Delsarte–Yudin and Cohn–Woo three-point bounds for 43 particles on the sphere S¹⁴ with the softened repulsion 1/(r² + 2)³

N = 43 classical particles lie on the unit sphere in ℝ¹⁵, and r is the chord between two. The energy E sums 1/(r² + 2)³ over all 903 pairs, and E₀ is its minimum.

Bounds are rounded outwards (lower ones down, upper ones up). The percentages that pairs and triples leave or close come from the printed bounds, and shares of the slack are rounded so that they add up.

With t = x·y = 1 − r²/2, a pair has f(t) = 1/(4 − 2t)³. The zonal polynomials of S¹⁴ are P₁ = t, P₂ = (15t² − 1)/14, P₃ = (17t³ − 3t)/14, P₄ = (323t⁴ − 102t² + 3)/224, … By the addition theorem, each structure factor S_k = 1 + (2/43) Σ_pairs P_k(t) is a sum of squares. For h = Σ c_k P_k,
E = 924.5 c₀ − 21.5 h(1) + Σ_pairs (f − h) + 21.5 Σ_(k≥1) c_k S_k,
so E₀ ≥ 924.5 c₀ − 21.5 h(1) if h ≤ f and c₁, c₂, … ≥ 0.

Where should h touch f? The uniform moments are ⟨t^j⟩ = 0, 1/15, 0, 1/85, … If S₁ to S_m vanished, a particle's 42 partners would have Σ t^j = 43⟨t^j⟩ − 1 = −1, 28/15, −1, −42/85, … up to j = m. Rule m, the Gauss or Radau quadrature for these sums, puts w partners at each root t of a polynomial. As f's derivatives are nonnegative, its Hermite interpolant there is an h ≤ f. Each has c_k ≥ 0, and proves E₀ ≥ 21.5 Σ w f. The last column is the rule's own 1 + Σ w P_(m+1)(t), which no real configuration can make negative. All entries are calculated from the unrounded t and w.
m | polynomial | t (w) | f(t) | lower bound | S_(m+1)
1 | 42t + 1 | −0.024 (42) | 0.01508 | 13.617 | −2.0
2 | (t + 1)(615t − 13) | −1 (1.85), 0.021 (40.15) | 0.004630, 0.01613 | 14.109 | −1.0
3 | 405t² + 210t − 13 | −0.574 (5.31), 0.056 (36.69) | 0.007326, 0.01701 | 14.2555 | 1.5
At m = 4, the rule has a root outside (−1, 1). Rule 3 has S₅ = 1.2, S₆ = 0.82, S₇ = 0.99, S₈ = 1.0, S₉ = 1.0, and nothing negative up to k = 16, so by duality those degrees add nothing.

For an explicit h of degree 3, round the nodes to −0.6, −0.6, 0.1, 0.1 (doubled where h is tangent). Calculated unrounded and shown to 7 decimals, f's divided differences are
order 0: 0.007112, 0.007112, 0.0182242, 0.0182242
order 1: 0.0082061, 0.0158747, 0.0287751
order 2: 0.0109551, 0.0184292
order 3: 0.0106774
h = 0.007112 + 0.0082061(t + 0.6) + 0.0109551(t + 0.6)² + 0.0106774(t + 0.6)²(t − 0.1)
= 0.0155951 + 0.0239148t + 0.0227002t² + 0.0106774t³
= 0.0171084 + 0.025799 P₁ + 0.0211868 P₂ + 0.0087931 P₃.
Here f − h = (t + 0.6)²(t − 0.1)² f⁽⁴⁾(ξ)/24 ≥ 0, h(1) = 0.0728873 and E₀ ≥ 14.249.

Could real particles follow rule 3? Call its shells A, B. The polynomials ℓ_a = Σ ℓ_ak P_k that are 1 on shell a and 0 on the others are 0.0887 − 1.5866 P₁, 0.9113 + 1.5866 P₁. Sums of their products would be uniform averages, so a pair in shell c, at t, would carry 43 Σ ℓ_ak ℓ_bk P_k(t)/n_k − ℓ_a(1)δ_bc − ℓ_b(1)δ_ac triangles with the other sides a and b, where n_k = 1, 15 counts harmonics. The table uses the unrounded t and ℓ.
ab on c | Gram determinant | count
AA on A | −0.369 | −0.811
AB on A | 0.374 | 5.121
BB on A | 0.66 | 31.568
AA on B | 0.374 | 0.741
AB on B | 0.66 | 4.569
BB on B | 0.991 | 31.12
The count is negative for AA on A. About one particle, each of its B partners would see others at azimuthal cosines −0.579 (×4.569), 0.053 (×31.12), so (from the unrounded values) their structure factors on S¹³ would start 0, 0, 0.14, 1.51, 1.19, 0.81.

For three distinct particles x, y, z let u = x·y, v = x·z, p = y·z − uv and q = (1 − u²)(1 − v²). The zonal polynomials of the azimuths about x become Q₀ = 1, Q₁ = p, Q₂ = (14p² − q)/13, Q₃ = (16p³ − 3pq)/13, Q₄ = (96p⁴ − 32p²q + q²)/65, Q₅ = (24p⁵ − 12p³q + pq²)/13, … Averaged over triples, M_k[i, j] = 41⟨u^i v^j Q_k⟩ + ⟨u^(i+j) (1 − u²)^k⟩ is positive semidefinite, by the same addition theorem, and the Gram determinant requires q ≥ p². A semidefinite program adds this up to total degree D, and interval arithmetic verifies its bound.
D | moments | nearest shells t (w) with w > 0.06, uncertified | lower bound | seconds
6 | 22 | −1 (0.1), −0.56 (5.1), 0.01 (13.9), 0.08 (22.9) | 14.2608 | 0.08
8 | 40 | −0.67 (3), −0.27 (4.5), 0.06 (34.2), 0.48 (0.2) | 14.2804 | 0.3
10 | 66 | −1 (0.1), −0.68 (2.9), −0.26 (1.8), −0.01 (27.2), 0.17 (10) | 14.2873 | 0.6
12 | 101 | −1 (0.1), −0.66 (3.3), −0.0002 (32.8), 0.23 (5.7) | 14.2896 | 1.5
14 | 146 | −1 (0.1), −0.66 (3.3), 0 (32.9), 0.23 (5.7) | no gain | 9.1
16 | 203 | −1 (0.1), −0.66 (3.3), 0 (32.9), 0.23 (5.7) | no gain | 21

The best of 1000 numerical descents has, numerically, 5 kinds of site (16 + 16 + 6 + 3 + 2), with t from −0.809 to 0.329. Its verified energy gives 14.2896 ≤ E₀ ≤ 14.2998. Random positions average 15.698, so the correlation energy (the amount that the upper bound saves) is 1.398. Pairs alone leave 3.2% of the correlation energy. Triples close 12.0% of that at D = 6, 56.2% at D = 8, 71.8% at D = 10, 77.0% at D = 12, 77.0% at D = 14 and 77.0% at D = 16, leaving 0.73%.

At D = 8 the gain over pairs (uncertified) falls to 52% without M₀, 18% without M₁ and 52% without M₂. It stays above 95% without any one of q ≥ p², M₃ and M₄. At D = 14, S₁ to S₅ are 0, 0.0032, 0, 1.8, 0.85 in the relaxed optimum (where 0 means under 10⁻⁴) and 1.4×10⁻⁹, 0.0014, 0.0088, 1.9, 0.69 in the trial. On the trial, the certificate's slack comes from penalized triangles (57%), pairs off the contacts (18%), M₃ (11%), M₂ (8%) and smaller terms (6%).